Frustration among ten commuting Pauli strings on six qubits

Each site has a spin ½ with Pauli matrices X, Y, Z, and a string is a product of these. Using the relations among its commuting terms, find the lowest eigenvalue E₀ of
  (a) H = 2X₁Y₂Z₃ + 4X₁Z₅Y₆ + 2X₄Y₅Z₆ − 4Y₁Y₂Y₃Y₅ + 2Y₁X₂Y₄X₅ − 5Y₁Z₂Z₅X₆ + 5Z₁Y₃Z₄X₅ − 5X₁Z₃Z₄Y₆ + 4Z₁X₃X₄Z₆ − 5X₂Y₃X₅X₆
  (b) H = −3Y₁X₂X₆ + Y₁Y₃X₅ − 2Z₁Z₅Z₆ + 2X₂Y₃Z₄ − Z₃X₄Z₅ − 3Z₄X₅X₆ + X₁Z₂X₃X₅ − 2Y₁X₃X₄Y₅ − 2X₂X₃Y₄Z₅ + 2Z₂Y₄X₅Y₆
  (c) H = −2Z₁Z₂Z₆ − Z₁X₃Z₅ − 2X₁X₅X₆ − 2Y₂X₄X₆ + Z₃X₄X₅ + Z₄Z₅Z₆ − 2Y₁X₃Y₅X₆ − Z₂Y₃Y₄X₅ + Y₂Y₄Z₅Y₆ − 3Z₃Y₄Y₅Z₆
  (d) H = −2X₁Z₂X₆ − 3Z₁X₅Z₆ − 3Z₂Z₃X₄ + 2X₂Z₄Z₆ − 2X₃Z₄X₅ + 3X₄Z₅X₆ + X₁Y₂Z₄Y₆ + 2Z₂Z₃Z₅X₆ − 2Y₂Y₃Y₅Y₆ − 3X₂Y₄Z₅Y₆

(a) Give each string the sign that H favours: g₁ = −X₁Y₂Z₃, g₂ = −X₁Z₅Y₆, g₃ = −X₄Y₅Z₆, g₄ = Y₁Y₂Y₃Y₅, g₅ = −Y₁X₂Y₄X₅, g₆ = Y₁Z₂Z₅X₆, g₇ = −Z₁Y₃Z₄X₅, g₈ = X₁Z₃Z₄Y₆, g₉ = −Z₁X₃X₄Z₆, g₁₀ = X₂Y₃X₅X₆. With the projectors uₖ = (1 − gₖ)/2,
  H = −38 + 4u₁ + 8u₂ + 4u₃ + 8u₄ + 4u₅ + 10u₆ + 10u₇ + 10u₈ + 8u₉ + 10u₁₀.

Where a product is −1, at least one factor is −1. Among the frustrated products are
  g₄g₆g₁₀ = (−X₂Y₃X₅X₆)(X₂Y₃X₅X₆) = −1, so u₄ + u₆ + u₁₀ ≥ 1
  g₅g₈g₉g₁₀ = (−Z₁X₂Z₃X₄X₅Y₆)(−Z₁X₃X₄Z₆)(X₂Y₃X₅X₆) = (−X₂Y₃X₅X₆)(X₂Y₃X₅X₆) = −1, so u₅ + u₈ + u₉ + u₁₀ ≥ 1
  g₁g₃g₅g₆g₈ = (X₁Y₂Z₃X₄Y₅Z₆)(−Y₁X₂Y₄X₅)(Y₁Z₂Z₅X₆)(X₁Z₃Z₄Y₆) = (−Z₁Z₂Z₃Z₄Z₅Z₆)(Y₁Z₂Z₅X₆)(X₁Z₃Z₄Y₆) = (−X₁Z₃Z₄Y₆)(X₁Z₃Z₄Y₆) = −1, so u₁ + u₃ + u₅ + u₆ + u₈ ≥ 1
With weights 8, 2 and 2 they add up to 2u₁ + 2u₃ + 8u₄ + 4u₅ + 10u₆ + 4u₈ + 2u₉ + 10u₁₀ ≥ 12. No coefficient exceeds H's, so E₀ ≥ −38 + 12 = −26.

The strings g₁, g₂, g₃, g₄, g₅ and g₆ are independent, so some state has g₁ = g₂ = g₃ = g₆ = 1, g₄ = g₅ = −1. In it
  g₇ = g₂g₃g₄g₅g₆ = 1
  g₈ = −g₁g₃g₅g₆ = 1
  g₉ = −g₁g₃g₄ = 1
  g₁₀ = −g₄g₆ = 1
It pays for g₄ and g₅, and has energy −38 + 8 + 4 = −26. The bounds meet, so E₀ = −26.

(b) Let g₁ = Y₁X₂X₆, g₂ = −Y₁Y₃X₅, g₃ = Z₁Z₅Z₆, g₄ = −X₂Y₃Z₄, g₅ = Z₃X₄Z₅, g₆ = Z₄X₅X₆, g₇ = −X₁Z₂X₃X₅, g₈ = Y₁X₃X₄Y₅, g₉ = X₂X₃Y₄Z₅, g₁₀ = −Z₂Y₄X₅Y₆. Then
  H = −19 + 6u₁ + 2u₂ + 4u₃ + 4u₄ + 2u₅ + 6u₆ + 2u₇ + 4u₈ + 4u₉ + 4u₁₀.

Among the frustrated products are
  g₂g₅g₈ = (−Y₁X₃X₄Y₅)(Y₁X₃X₄Y₅) = −1, so u₂ + u₅ + u₈ ≥ 1
  g₁g₆g₈g₉ = (Y₁X₂Z₄X₅)(Y₁X₃X₄Y₅)(X₂X₃Y₄Z₅) = (−X₂X₃Y₄Z₅)(X₂X₃Y₄Z₅) = −1, so u₁ + u₆ + u₈ + u₉ ≥ 1
With weights 2 and 2 they add up to 2u₁ + 2u₂ + 2u₅ + 2u₆ + 4u₈ + 2u₉ ≥ 4, so E₀ ≥ −19 + 4 = −15.

The strings g₁, g₂, g₃, g₄, g₅ and g₇ are independent, so some state has g₁ = g₂ = g₃ = g₄ = g₅ = g₇ = 1. In it
  g₆ = g₁g₂g₄ = 1
  g₈ = −g₂g₅ = −1
  g₉ = g₄g₅ = 1
  g₁₀ = g₁g₃g₄g₅g₇ = 1
It pays for g₈, and has energy −19 + 4 = −15. The bounds meet, so E₀ = −15.

(c) Let g₁ = Z₁Z₂Z₆, g₂ = Z₁X₃Z₅, g₃ = X₁X₅X₆, g₄ = Y₂X₄X₆, g₅ = −Z₃X₄X₅, g₆ = −Z₄Z₅Z₆, g₇ = Y₁X₃Y₅X₆, g₈ = Z₂Y₃Y₄X₅, g₉ = −Y₂Y₄Z₅Y₆, g₁₀ = Z₃Y₄Y₅Z₆. Then
  H = −16 + 4u₁ + 2u₂ + 4u₃ + 4u₄ + 2u₅ + 2u₆ + 4u₇ + 2u₈ + 2u₉ + 6u₁₀.

Among the frustrated products are
  g₂g₃g₇ = (−Y₁X₃Y₅X₆)(Y₁X₃Y₅X₆) = −1, so u₂ + u₃ + u₇ ≥ 1
  g₄g₆g₉ = (Y₂Y₄Z₅Y₆)(−Y₂Y₄Z₅Y₆) = −1, so u₄ + u₆ + u₉ ≥ 1
With weights 2 and 2 they add up to 2u₂ + 2u₃ + 2u₄ + 2u₆ + 2u₇ + 2u₉ ≥ 4, so E₀ ≥ −16 + 4 = −12.

The strings g₁, g₂, g₃, g₄, g₅ and g₆ are independent, so some state has g₁ = g₃ = g₄ = g₅ = 1, g₂ = g₆ = −1. In it
  g₇ = −g₂g₃ = 1
  g₈ = g₁g₂g₅g₆ = 1
  g₉ = −g₄g₆ = 1
  g₁₀ = −g₅g₆ = 1
It pays for g₂ and g₆, and has energy −16 + 2 + 2 = −12. The bounds meet, so E₀ = −12.

(d) Let g₁ = X₁Z₂X₆, g₂ = Z₁X₅Z₆, g₃ = Z₂Z₃X₄, g₄ = −X₂Z₄Z₆, g₅ = X₃Z₄X₅, g₆ = −X₄Z₅X₆, g₇ = −X₁Y₂Z₄Y₆, g₈ = −Z₂Z₃Z₅X₆, g₉ = Y₂Y₃Y₅Y₆, g₁₀ = X₂Y₄Z₅Y₆. Then
  H = −23 + 4u₁ + 6u₂ + 6u₃ + 4u₄ + 4u₅ + 6u₆ + 2u₇ + 4u₈ + 4u₉ + 6u₁₀.

Among the frustrated products are
  g₄g₆g₁₀ = (−X₂Y₄Z₅Y₆)(X₂Y₄Z₅Y₆) = −1, so u₄ + u₆ + u₁₀ ≥ 1
  g₁g₆g₇g₁₀ = (−X₁Z₂X₄Z₅)(−X₁Y₂Z₄Y₆)(X₂Y₄Z₅Y₆) = (−X₂Y₄Z₅Y₆)(X₂Y₄Z₅Y₆) = −1, so u₁ + u₆ + u₇ + u₁₀ ≥ 1
With weights 4 and 2 they add up to 2u₁ + 4u₄ + 6u₆ + 2u₇ + 6u₁₀ ≥ 6, so E₀ ≥ −23 + 6 = −17.

The strings g₁, g₂, g₃, g₄, g₅ and g₆ are independent, so some state has g₁ = g₂ = g₃ = g₅ = g₆ = 1, g₄ = −1. In it
  g₇ = g₁g₄ = −1
  g₈ = g₃g₆ = 1
  g₉ = −g₃g₄g₅g₆ = 1
  g₁₀ = −g₄g₆ = 1
It pays for g₄ and g₇, and has energy −23 + 4 + 2 = −17. The bounds meet, so E₀ = −17.